8 repelling beads joined by 11 springs into two beads bridged by strands of 2, 2, 2, 2 and 3 springs

Classical beads a to h move in a plane. Each of the springs ab, ad, ae, af, ah, bc, cd, ce, cf, cg, gh has the energy r²/2, and each of the 28 pairs of beads adds 1/r, r being their distance. Springs can cross. Enclose the lowest energy E₀.

Bounds are rounded outwards (lower ones down, upper ones up), the best c down, and energies in other dimensions up. Unless stated otherwise, gaps come from the printed bounds.

For any w > 0, 1/r ≥ m(w) − wr²/2 with m = (3/2)w^(1/3), and equality at w = 1/r³. Giving each pair a weight w leaves Σ m(w) plus a quadratic form in the positions, with the matrix Ω = L − L(w), where L is the springs' graph Laplacian and L(w) that of the weights. So Ω ⪰ 0 proves E₀ ≥ Σ m(w).

Equal weights. The degrees are 5, 2, 5, 2, 2, 2, 2, 2, and det(λ − L) = λ(λ − 2)³(λ² − 8λ + 8)(λ² − 8λ + 14). Its lowest nonzero root, 1.1716, must cover the eigenvalue 8w of L(w), so w = 0.1464 (rounded down) and E₀ ≥ 22.13.

Paths. There are 11, 17 pairs at graph distances D = 1, 2. Try w = c/D³. By Cauchy–Schwarz a pair's r² is at most D times the sum of r² along a shortest path, so it loads each spring there by c/D², shared equally among such paths. The loads, divided by c, are
ah cg: 1 + 5/4 = 2.25
ab ad ae af bc cd ce cf: 1 + (11/4)/4 = 1.6875
gh: 1 + 2/4 = 1.5
Loads up to 1 keep Ω ⪰ 0, so c ≈ 0.4444. The unrounded c gives m ≈ 1.1447, 0.5724 and E₀ ≥ 22.32. Testing Ω directly allows c = 0.5785, for 24.37.

Free weights. E is convex in the Gram matrix of the beads, so its minimum in 7 dimensions is easy to find, and its unrounded distances give the best w, here rounded down.
pairs | D | r | w | m | r in 2D
ab ad ae af bc cd ce cf | 1 | 1.247 | 0.516 | 1.2031 | 0.94–1.61
ah cg | 1 | 1.434 | 0.339 | 1.0459 | 1.42–1.63
gh | 1 | 1.149 | 0.658 | 1.3047 | 1.02
ac | 2 | 1.087 | 0.777 | 1.3790 | 0.75
ag ch | 2 | 1.818 | 0.166 | 0.8244 | 1.50–1.97
bd be bf de df ef | 2 | 1.731 | 0.192 | 0.8653 | 1.24–2.44
bg bh dg dh eg eh fg fh | 2 | 2.166 | 0.0984 | 0.6925 | 1.37–2.93
Ω has the diagonal 1.654, 0.195, 1.654, 0.195, 0.195, 0.195, 0.443, 0.443, and exact elimination finds only the positive pivots 1.65, 0.05, 0.06, 0.002, 0.002, 0.0009, 0.003. So E₀ ≥ 26.78. Weights of 14 digits (<0.01 s) give 26.79, and with the best of 150 descents in 2D,
26.79 ≤ E₀ ≤ 28.27.

Relative to the upper bound, the gap is 22% with equal weights, 21% with paths, 14% with the best c and 5.2% with free weights. The relaxed optimum spans 5 dimensions (numerically), with Σx² = 4.40, 1.50, 1.50, 1.50, 1.25 along its principal axes. The trial has Σx² = 6.75, 4.45. Of the gap, from unrounded values, 2.4% is the quadratic form Ω, and the tangents lose 97.6%, led by the rows of ab (31.3%), bd (28.9%) and bg (21.1%). The best energies found in 1D (34.43) and in 3D (27.31) obey the same bound.